The best order of 6 unequal ions on a ring

6 classical particles move on a circle of radius 1: 3 of kind A (charge q = 2), 2 of kind B (charge q = 4) and 1 of kind C (charge q = 9). A pair at chord distance r adds qq′/r. Find the order in the ground state, and enclose its energy E₀.

Bounds, including the cost of other orders, are rounded outwards (lower ones down, upper ones up), and the closest rival's energy down and its slack up. Percentages come from the printed bounds.

Clusters first. Each pair is best off diametrically opposite, which gives AA 3 × 2, AB 6 × 4, AC 3 × 9, BB 1 × 8, BC 2 × 18. So E₀ ≥ 101. The sum of a triple's three such pair energies has the minimum (certified as below) AAA 6.928 (×1), AAB 11.437 (×6), AAC 22.265 (×3), ABB 18.276 (×3), ABC 34.671 (×6), BBC 50.162 (×1). Each pair lies in 4 triples, and dividing the total by 4 gives E₀ ≥ 113.84. The 15 clusters of 4, divided by 6, give 124.05. The 6 clusters of 5, divided by 4, give 132.69.

In a fixed cyclic order a pair's angle θ stays between 0 and 2π, and with r = 2 sin(θ/2) its energy has a second derivative of at least (1/8)qq′. Under shifts δ with Σqδ = 0, the pairs' Taylor terms ½ × (1/8)qq′(δ − δ′)² add up to (23/16)Σqδ², as Σq = 23. So trial angles with net torques G (per radian) bound their whole order by E ≥ E_trial − Σ (4/23)G²/q. Take ABABAC at 0, 53.6, 105.7, 157.8, 211.4, 285.7 degrees. For each later particle, a row gives the distance, the pair energy and the torque on that particle, each calculated from the angles.
A₁ | 0.9018, 8.871588, 8.7814 | 1.5941, 2.50923, 0.9506 | 1.9626, 4.076256, 0.3999 | 1.9254, 2.077508, −0.292 | 1.2078, 14.903036, −9.8348
B₂ | 0.8783, 9.108395, 9.3168 | 1.5782, 10.138337, 3.9462 | 1.9626, 4.076256, 0.3999 | 1.7968, 20.03537, −4.8968
A₃ | 0.8783, 9.108395, 9.3168 | 1.5941, 2.50923, 0.9506 | 2, 9, 0
B₄ | 0.9018, 8.871588, 8.7814 | 1.7968, 20.03537, 4.8968
A₅ | 1.2078, 14.903036, 9.8348
particle | G | slack
A₁ | −0.0051 | 2.3×10⁻⁶
B₂ | 0.0153 | 1.0×10⁻⁵
A₃ | 0 | 0
B₄ | −0.0153 | 1.0×10⁻⁵
A₅ | 0.0051 | 2.3×10⁻⁶
C₆ | 0 | 0
The rows' pair energies sum to 32.437618 + 43.358358 + 20.617625 + 28.906958 + 14.903036. The minimum for ABABAC is therefore in [140.22357, 140.22360].

trial for ABABAC | lower | upper | gap/E₀
equal spacing | 128 | 143 | 11%
equilibrium rounded to 5° | 139.3 | 140.4 | 0.78%
equilibrium rounded to 1° | 140.200 | 140.227 | 0.019%
equilibrium rounded to 0.1° | 140.223571 | 140.223596 | 1.8×10⁻⁵%
Measured from the final upper bound, the cluster bounds leave 28%, 19%, 12% and 5.4%.

The closest rival, AABBAC, taken at 0, 41.4, 93.4, 158.4, 212.4, 286.8, has the torques 0.0003, 0.0494, −0.0446, 0.033, −0.016, −0.0221, so it can't go below its energy less its slack, 140.2663 − 0.0004 = 140.2659. Certifying all 6 orders (up to rotation and reflection) at their equilibria, in interval arithmetic, took 0.01 s.
rank | order | spacings, each to the nearest degree | E, at least
1 | ABABAC | 54, 52, 52, 54, 74, 74 | 140.223592
2 | AABBAC | 41, 52, 65, 54, 74, 73 | 140.2663
3 | AABABC | 41, 52, 52, 53, 89, 73 | 140.484
4 | AABACB | 40, 51, 53, 74, 89, 52 | 140.550
5 | AAABBC | 41, 40, 51, 66, 90, 73 | 140.641
6 | AAABCB | 39, 39, 52, 89, 89, 52 | 140.908
The first equilibrium's energy is at most 140.223593. So 140.223592 ≤ E₀ ≤ 140.223593, and the ground state is ABABAC. Any inequivalent order costs at least 0.042 more, about 0.030% of E₀.